Delsarte–Yudin and Cohn–Woo three-point bounds for 58 particles on the sphere S⁶ with the Riesz repulsion 1/r^(3/2)

N = 58 classical particles lie on the unit sphere in ℝ⁷, and r is the chord between two. The energy E sums 1/r^(3/2) over all 1653 pairs, and E₀ is its minimum.

Bounds are rounded outwards (lower ones down, upper ones up). The percentages that pairs and triples leave or close come from the printed bounds, and shares of the slack are rounded so that they add up.

With t = x·y = 1 − r²/2, a pair has f(t) = 1/(2 − 2t)^(3/4). The zonal polynomials of S⁶ are P₁ = t, P₂ = (7t² − 1)/6, P₃ = (3t³ − t)/2, P₄ = (33t⁴ − 18t² + 1)/16, P₅ = (143t⁵ − 110t³ + 15t)/48, P₆ = (143t⁶ − 143t⁴ + 33t² − 1)/32, … By the addition theorem, each structure factor S_k = 1 + (1/29) Σ_pairs P_k(t) is a sum of squares. For h = Σ c_k P_k,
E = 1682 c₀ − 29 h(1) + Σ_pairs (f − h) + 29 Σ_(k≥1) c_k S_k,
so E₀ ≥ 1682 c₀ − 29 h(1) if h ≤ f and c₁, c₂, … ≥ 0.

Where should h touch f? The uniform moments are ⟨t^j⟩ = 0, 1/7, 0, 1/21, 0, 5/231, … If S₁ to S_m vanished, a particle's 57 partners would have Σ t^j = 58⟨t^j⟩ − 1 = −1, 51/7, −1, 37/21, −1, 59/231, … up to j = m. Rule m, the Gauss or Radau quadrature for these sums, puts w partners at each root t of a polynomial. As f's derivatives are nonnegative, its Hermite interpolant there is an h ≤ f. Each has c_k ≥ 0, and proves E₀ ≥ 29 Σ w f. The last column is the rule's own 1 + Σ w P_(m+1)(t), which no real configuration can make negative. All entries are calculated from the unrounded t and w.
m | polynomial | t (w) | f(t) | lower bound | S_(m+1)
1 | 57t + 1 | −0.018 (57) | 0.5869 | 970.1 | −8.5
2 | (t + 1)(98t − 11) | −1 (6.65), 0.112 (50.35) | 0.3536, 0.6501 | 1017.4 | −8.4
3 | 175t² + 21t − 22 | −0.420 (25.14), 0.300 (31.86) | 0.4572, 0.7766 | 1050.93 | −1.5
4 | (t + 1)(99t² − t − 11) | −1 (1.07), −0.328 (28.28), 0.338 (27.65) | 0.3536, 0.4806, 0.8106 | 1055.015 | −0.17
5 | 69t³ + 63t² − 9t − 7 | −0.937 (1.44), −0.318 (28.26), 0.341 (27.31) | 0.3622, 0.4835, 0.8131 | 1055.194 | 3.5
At m = 6, the rule has a root outside (−1, 1). Rule 5 has S₇ = 0.67, S₈ = 0.26, S₉ = 0.65, S₁₀ = 1.5, S₁₁ = 0.96, and nothing negative up to k = 20, so by duality those degrees add nothing.

For an explicit h of degree 5, round the nodes to −0.95, −0.95, −0.3, −0.3, 0.35, 0.35 (doubled where h is tangent). Calculated unrounded and shown to 6 decimals, f's divided differences are
order 0: 0.360331, 0.360331, 0.488394, 0.488394, 0.821377, 0.821377
order 1: 0.138589, 0.19702, 0.281766, 0.512282, 0.947743
order 2: 0.089893, 0.130378, 0.354641, 0.669939
order 3: 0.062285, 0.172509, 0.485075
order 4: 0.084788, 0.240435
order 5: 0.119728
h = 0.360331 + 0.138589(t + 0.95) + 0.089893(t + 0.95)² + 0.062285(t + 0.95)²(t + 0.3) + 0.084788(t + 0.95)²(t + 0.3)² + 0.119728(t + 0.95)²(t + 0.3)²(t − 0.35)
= 0.593466 + 0.44138t + 0.403675t² + 0.424814t³ + 0.342204t⁴ + 0.119728t⁵
= 0.667429 + 0.601125 P₁ + 0.505999 P₂ + 0.344608 P₃ + 0.165917 P₄ + 0.040189 P₅.
Here f − h = (t + 0.95)²(t + 0.3)²(t − 0.35)² f⁽⁶⁾(ξ)/720 ≥ 0, h(1) = 2.325267 and E₀ ≥ 1055.18.

Could real particles follow rule 5? Call its shells A, B, C. The polynomials ℓ_a = Σ ℓ_ak P_k that are 1 on shell a and 0 on the others are 0.0437 − 0.0299 P₁ + 1.0834 P₂, 0.4332 − 1.4604 P₁ − 2.1019 P₂, 0.5231 + 1.4902 P₁ + 1.0185 P₂. Sums of their products would be uniform averages, so a pair in shell c, at t, would carry 58 Σ ℓ_ak ℓ_bk P_k(t)/n_k − ℓ_a(1)δ_bc − ℓ_b(1)δ_ac triangles with the other sides a and b, where n_k = 1, 7, 27 counts harmonics. The table uses the unrounded t and ℓ, and takes each triangle on one of its sides.
ab on c | Gram determinant | count
AA on A | −3.276 | 0.07
AB on A | −1.413 | −0.304
AC on A | −0.272 | 0.67
BB on A | −0.268 | 2.466
BC on A | 0.108 | 26.094
CC on A | −0.328 | 0.546
BB on B | 0.634 | 11.067
BC on B | 0.751 | 16.063
CC on B | 0.593 | 9.92
CC on C | 0.73 | 16.016
The count is negative for AB on A. The count is positive, although a negative determinant forbids the triangle, for AA on A, AC on A, BB on A and CC on A.

For three distinct particles x, y, z let u = x·y, v = x·z, p = y·z − uv and q = (1 − u²)(1 − v²). The zonal polynomials of the azimuths about x become Q₀ = 1, Q₁ = p, Q₂ = (6p² − q)/5, Q₃ = (8p³ − 3pq)/5, Q₄ = (80p⁴ − 48p²q + 3q²)/35, Q₅ = (24p⁵ − 20p³q + 3pq²)/7, … Averaged over triples, M_k[i, j] = 56⟨u^i v^j Q_k⟩ + ⟨u^(i+j) (1 − u²)^k⟩ is positive semidefinite, by the same addition theorem, and the Gram determinant requires q ≥ p². A semidefinite program adds this up to total degree D, and interval arithmetic verifies its bound.
D | moments | nearest shells t (w) with w > 0.06, uncertified | lower bound | seconds
10 | 66 | −1 (0.9), −0.89 (0.2), −0.39 (14.2), −0.25 (14.7), 0.34 (27) | 1055.284 | 1.4
12 | 101 | …, −0.95 (0.3), −0.4 (11.7), −0.28 (16.5), 0.11 (1.5), 0.35 (26.2) | 1055.341 | 2.4
14 | 146 | …, −0.5 (1.2), −0.34 (24.4), −0.13 (3.1), 0.25 (3.8), 0.35 (23.5) | 1055.369 | 3.6
16 | 203 | …, −0.35 (24), −0.19 (3.3), −0.01 (1.8), 0.32 (17.1), 0.38 (9.6) | 1055.390 | 36

The best of 1000 numerical descents has, numerically, 3 kinds of site (42 + 14 + 2), with t from −1 to 0.512. Its verified energy gives 1055.390 ≤ E₀ ≤ 1055.701. Random positions average 1128.30, so the correlation energy (the amount that the upper bound saves) is 72.60. Pairs alone leave 0.70% of the correlation energy. Triples close 17.8% of that at D = 10, 29.0% at D = 12, 34.5% at D = 14 and 38.7% at D = 16, leaving 0.43%.

At D = 12 the gain over pairs (uncertified) falls to 83% without M₀, 47% without M₁, 55% without M₂ and 74% without M₃. It stays above 95% without any one of q ≥ p², M₄ and M₅. These tests don't cover the other constraints. At D = 16, S₁ to S₇ are 0, 0.00016, 0, 0.0011, 0.014, 3.7, 0.081 in the relaxed optimum (where 0 means under 10⁻⁴) and 0, 0.00051, 0, 0.037, 0, 3.7, 0 in the trial. On the trial, the certificate's slack comes from M₃ (29%), penalized triangles (24%), M₂ (20%), M₄ (19%) and smaller terms (8%). No pair's slack can exceed the gap, so interval bounds on it show that a ground state has every r ≥ 0.42.